Bounds on Be₄¹⁴⁺ (line with spacings R, 3R/2 and R, R = 0.8 bohr) carried over from other molecules

Two electrons move in the continuum around fixed nuclei: Be(1), Be(2), Be(3) and Be(4) lie on a line in that order, with spacings R, 3R/2 and R, where R = 0.8. In atomic units Ĥ = h₁ + h₂ + 1/r₁₂, with h = −∇²/2 − 4/r_Be(1) − 4/r_Be(2) − 4/r_Be(3) − 4/r_Be(4). Energies omit the nuclear repulsion, 2·16/0.8 + 16/1.2 + 2·16/2 + 16/2.8 ≈ 75.048. The point group is D∞h, of whose rotations about the z axis only multiples of 45° are used to sort the states. How well do certified results for other charges and sizes bound the energy E of its lowest singlet and triplet, with no new integral?

Bounds are rounded outwards (lower ones down, upper ones up), with L/κ and its weighted sum rounded down and the cost of missing charge up. Percentages come from the printed numbers.

Let another molecule have the certified lower bound L, and fit on some of these centres when enlarged κ times. Scaling gives κT − ΣZ/r + 1/r₁₂ ≥ L/κ with its charges Z, where T is the kinetic energy. Averaging over equivalent placings shares those charges out. From a library of solved molecules of comparable charge and size, a linear program picks some, with weights w that use no more repulsion than Ĥ has (Σw ≤ 1), and leave a share t = 1 − Σwκ ≥ 0 of T. If charges totalling z are missing once w is rounded down, they and tT are bounded like a hydrogenic atom, which costs z²/t for singlets and 5z²/(8t) for triplets. Then E is at least Σ wL/κ less that cost. Each row names a molecule, its charges and the centres that it is put on, and κ is the first two centres' distance here over that in the molecule (rounded up if irrational). The linear program is run with molecules of up to two, three and then four centres, and a run is left out if it closes under a tenth of the remaining gap to the direct upper bound below.

singlets of diatomics | L | κ | Z at Be(1) | Z at Be(2) | L/κ | w
Ne₂¹⁸⁺ (10, 10) on Be(1), Be(3) | −115.216 | 2/1.25 = 1.6 | 5 | 5 | −72.010 | 0.25
C₂¹⁰⁺ (6, 6) on Be(1), Be(2) | −44.857 | 0.8/1.25 = 0.64 | 3 | 3 | −70.090 | 5/12
F₂¹⁶⁺ (9, 9) on Be(1), Be(2) | −102.462 | 0.8/0.8 = 1 | 4.5 | 4.5 | −102.462 | 1/3
weighted sum |  | 1 | 4 | 4 | −81.3607 | 1

No charge is missing, so E ≥ −81.3607.

singlets of up to four centres | L | κ | Z at Be(1) | Z at Be(2) | L/κ | w
Li₃He⁹⁺ (3, 3, 2, 3) on Be(1), Be(2), Be(3), Be(4) | −19.216 | 0.8/1 = 0.8 | 3 | 2.5 | −24.020 | 0.444
Ne₂¹⁸⁺ (10, 10) on Be(1), Be(2) | −123.882 | 0.8/0.8 = 1 | 5 | 5 | −123.882 | 0.383
Ne₂¹⁸⁺ (10, 10) on Be(1), Be(3) | −115.216 | 2/1.25 = 1.6 | 5 | 5 | −72.010 | 0.149
Ne₂¹⁸⁺ (10, 10) on Be(2), Be(3) | −115.216 | 1.2/1.25 = 0.96 | 0 | 10 | −120.017 | 0.022
weighted sum |  | 0.99772 | 3.992 | 3.99 | −71.4816 | 0.998

With z = 2·0.008 + 2·0.01 and t = 0.00228, E ≥ −71.4816 − 0.5685 = −72.0501. From above, the library's best singlet trial function for this shape, that of Li₂He₂⁸⁺ (2, 3, 3, 2) on Be(1), Be(2), Be(3), Be(4), with κ = 0.8, has T ≤ 8.447, 1/r₁₂ ≤ 0.735 and Σ1/r ≥ 1.478 at Be(1)/Be(4) and 3.567 at Be(2)/Be(3), so E ≤ 8.447/0.8² + (0.735 − 8·1.478 − 8·3.567)/0.8 ≤ −36.332.

triplets of diatomics | L | κ | Z at Be(1) | Z at Be(2) | L/κ | w
Ne₂¹⁸⁺ (10, 10) on Be(1), Be(3) | −115.216 | 2/1.25 = 1.6 | 5 | 5 | −72.010 | 0.275
C₂¹⁰⁺ (6, 6) on Be(1), Be(2) | −44.837 | 0.8/1.25 = 0.64 | 3 | 3 | −70.058 | 0.155
ON¹³⁺ (8, 7) on Be(1), Be(2) | −70.569 | 0.8/1 = 0.8 | 4 | 3.5 | −88.212 | 0.54
F₂¹⁶⁺ (9, 9) on Be(2), Be(3) | −94.619 | 1.2/1.25 = 0.96 | 0 | 9 | −98.562 | 0.03
weighted sum |  | 1 | 4 | 4 | −81.2531 | 1

No charge is missing, so E ≥ −81.2531.

triplets of up to four centres | L | κ | Z at Be(1) | Z at Be(2) | L/κ | w
Li₃He⁹⁺ (3, 3, 2, 3) on Be(1), Be(2), Be(3), Be(4) | −18.867 | 0.8/1 = 0.8 | 3 | 2.5 | −23.584 | 0.444
Ne₂¹⁸⁺ (10, 10) on Be(1), Be(2) | −123.845 | 0.8/0.8 = 1 | 5 | 5 | −123.845 | 0.383
Ne₂¹⁸⁺ (10, 10) on Be(1), Be(3) | −115.216 | 2/1.25 = 1.6 | 5 | 5 | −72.010 | 0.149
Ne₂¹⁸⁺ (10, 10) on Be(2), Be(3) | −115.216 | 1.2/1.25 = 0.96 | 0 | 10 | −120.017 | 0.022
weighted sum |  | 0.99772 | 3.992 | 3.99 | −71.2738 | 0.998

With z = 2·0.008 + 2·0.01 and t = 0.00228, E ≥ −71.2738 − 0.3553 = −71.6291. From above, the library's best triplet trial function for this shape, that of Li₃He⁹⁺ (3, 3, 3, 2) on Be(1), Be(2), Be(3), Be(4), with κ = 0.8, has T ≤ 8.892, 1/r₁₂ ≤ 0.560 and Σ1/r ≥ 2.112 at Be(1), 3.139 at Be(2), 3.511 at Be(3) and 1.442 at Be(4), so E ≤ 8.892/0.8² + (0.560 − 4·2.112 − 4·3.139 − 4·3.511 − 4·1.442)/0.8 ≤ −36.426.

Solving this system directly shows the losses. In brackets is each bound's distance from the direct upper bound, relative to the ionization energy (the ion's ground energy, from a separate trial function, less this level's upper bound: −18.911 + 36.849 = 17.938 for ¹Σg⁺, −18.911 + 36.767 = 17.856 for ³Σu⁺):

spin | direct enclosure | direct, without electron repulsion | carried lower bounds | carried upper bound
singlet | [−36.850561, −36.849824] | −37.830 (5.5%) | −81.3607 (248%), −72.0501 (196%) | −36.332 (2.9%)
triplet | [−36.767205, −36.767056] | −37.447 (3.8%) | −81.2531 (249%), −71.6291 (195%) | −36.426 (1.9%)